Quantum Max Cut on a gyroelongated square pyramid, with weights

On 9 qubits, hᵢⱼ = (1 − SWAPᵢⱼ)/2 projects on a singlet. Bound the top eigenvalue λ of Σ w hᵢⱼ over the 20 edges:
w = 3 on 1–5, 1–6, 1–9, 2–6, 2–7, 2–9
w = 2 on 1–2, 3–7, 3–8, 4–5, 4–8, 5–8, 7–8
w = 1 on 1–4, 2–3, 3–4, 3–9, 4–9, 5–6, 6–7

Bounds are rounded outwards (lower ones down, upper ones up). Percentages come from the printed bounds, and the share of λ that the matching achieves is rounded down.

Any state's score bounds λ from below. A maximum cut, {1,2,4,8} | {3,5,6,7,9}, misses 1–2, 1–4, 3–7, 3–9, 4–8, 5–6, 6–7, and scores 29/2 as a product state. Singlets on the matching 1–9, 2–7, 3–8, 4–5 leave 1/4 on the other edges, and score 10 + 29/4 = 17.25.

From above, a star of d edges has Σh ≤ (d+1)/2, so the positive parts of 2⟨h⟩ − 1 form a fractional matching. Its dual, yᵢ + yⱼ ≥ w with y = 2 on {1,2} and 1 on {3…9}, gives λ ≤ (39 + 11)/2 = 25.

Squares of Hermitian operators are nonnegative, and expand by h² = h and {hᵢⱼ, hᵢₖ} = (hᵢⱼ + hᵢₖ − hⱼₖ)/2. Images are under (1 2)(3 4)(5 7).
  (5 − (h₁₂ + h₁₄) − 2(h₁₅ + h₁₆ + h₁₉))² = 25 − 5.5(h₁₂ + h₁₄) − 10(h₁₅ + h₁₆ + h₁₉) − 0.5h₂₄ − (h₂₅ + h₂₆ + h₂₉ + h₄₅ + h₄₆ + h₄₉) − 2(h₅₆ + h₅₉ + h₆₉), weight 3, 2 images
  (8 − (h₁₂ + h₁₄) − 4(h₁₅ + h₁₆ + h₁₉))² = 64 − 8.5(h₁₂ + h₁₄) − 28(h₁₅ + h₁₆ + h₁₉) − 0.5h₂₄ − 2(h₂₅ + h₂₆ + h₂₉ + h₄₅ + h₄₆ + h₄₉) − 8(h₅₆ + h₅₉ + h₆₉), weight 8, 2 images
  (2 − (h₃₈ + h₄₈ + h₅₈ + h₇₈))² = 4 − 1.5(h₃₈ + h₄₈ + h₅₈ + h₇₈) − 0.5(h₃₄ + h₃₅ + h₃₇ + h₄₅ + h₄₇ + h₅₇), weight 37
  (3 − 2(h₁₂ + h₁₉ + h₂₉))² = 9 − 6(h₁₂ + h₁₉ + h₂₉), weight 6
  (3 − 2(h₁₄ + h₁₅ + h₄₅))² = 9 − 6(h₁₄ + h₁₅ + h₄₅), weight 3, 2 images
  (3 − 2(h₁₅ + h₁₆ + h₅₆))² = 9 − 6(h₁₅ + h₁₆ + h₅₆), weight 6, 2 images
  (3 − 2(h₃₄ + h₃₉ + h₄₉))² = 9 − 6(h₃₄ + h₃₉ + h₄₉), weight 14
  (3 − 2(h₃₇ + h₃₈ + h₇₈))² = 9 − 6(h₃₇ + h₃₈ + h₇₈), weight 25, 2 images
The weighted sum is ≥ 0, with constant 2×3×25 + 2×8×64 + 37×4 + 6×9 + 2×3×9 + 2×6×9 + 14×9 + 2×25×9 = 2114. Dropping non-edges, each coefficient of −h should reach 103w:
  1–2: 2×3×5.5 + 2×8×8.5 + 6×6 = 205, short by 1
  1–4, 2–3: 3×5.5 + 8×8.5 + 3×6 = 102.5, short by 0.5 each
  1–5, 2–7: 3×10 + 8×28 + 3×6 + 6×6 = 308, short by 1 each
  1–6, 2–6: 3×10 + 3×1 + 8×28 + 8×2 + 6×6 = 309
  1–9, 2–9: 3×10 + 3×1 + 8×28 + 8×2 + 6×6 = 309
  3–4: 37×0.5 + 14×6 = 102.5, short by 0.5
  3–7, 4–5: 3×1 + 8×2 + 37×0.5 + 3×6 + 25×6 = 205.5, short by 0.5 each
  3–8, 4–8: 37×1.5 + 25×6 = 205.5, short by 0.5 each
  3–9, 4–9: 3×1 + 8×2 + 14×6 = 103
  5–6, 6–7: 3×2 + 8×8 + 6×6 = 106
  5–8, 7–8: 37×1.5 + 25×6 = 205.5, short by 0.5 each
Since h ≤ 1, λ ≤ (2114 + 7.5)/103 < 20.5971.

Diagonalization certifies 19.25948 ≤ λ ≤ 19.25949. Measured from the lower end, the stars are 30% off and these squares 6.9%. At level k of a hierarchy, a semidefinite program finds the best sum of squares of degree-k polynomials in Paulis or swaps:
  Pauli level 1 (21 moments): λ ≤ 24.7574, 29% off
  swap level 1 (219 moments): λ ≤ 19.7409, 2.5% off
  Pauli level 2 (219 moments, 0.1 s): λ ≤ 19.5169, 1.3% off
  swap level 1 plus products of two edges (917 moments, 3 s): λ ≤ 19.25949, <0.001% off

Uncertified ⟨h⟩ at swap level 1 (in brackets, the top eigenstate), for one edge of each symmetry class: 0.10 (0.06) on 1–2, 0.20 (0.27) on 1–4, 0.63 (0.54) on 1–5, 0.64 (0.69) on 1–6, 0.63 (0.68) on 1–9, 0.60 (0.79) on 3–4, 0.52 (0.44) on 3–7, 0.42 (0.35) on 3–8, 0.41 (0.23) on 3–9, 0.16 (0.12) on 5–6, 0.55 (0.62) on 5–8. The relaxation puts 12.169 on the 36 pairs within {1…9}, where a total spin ≥ 1/2 allows (9 − 1)(9 + 3)/8 = 12. That constraint alone gives 19.6943, closing 10% of the gap.

Total spin 9/2 scores 0. For each lower total spin S, the top eigenvalue, and its bound from swap level 1 with ⟨hS²⟩ = S(S+1)⟨h⟩ imposed:
  S = 7/2, irrep [8,1], dimension 9 − 1 = 8: 7.775; bound 7.842
  S = 5/2, irrep [7,2], dimension 36 − 9 = 27: 13.939; bound 14.138
  S = 3/2, irrep [6,3], dimension 84 − 36 = 48: 17.976; bound 18.221
  S = 1/2, irrep [5,4], dimension 126 − 84 = 42: 19.259; bound 19.687
Only S = 1/2 has a bound reaching λ.

By the printed squares alone, the matching achieves 17.25/20.5971 ≥ 83.7% of λ.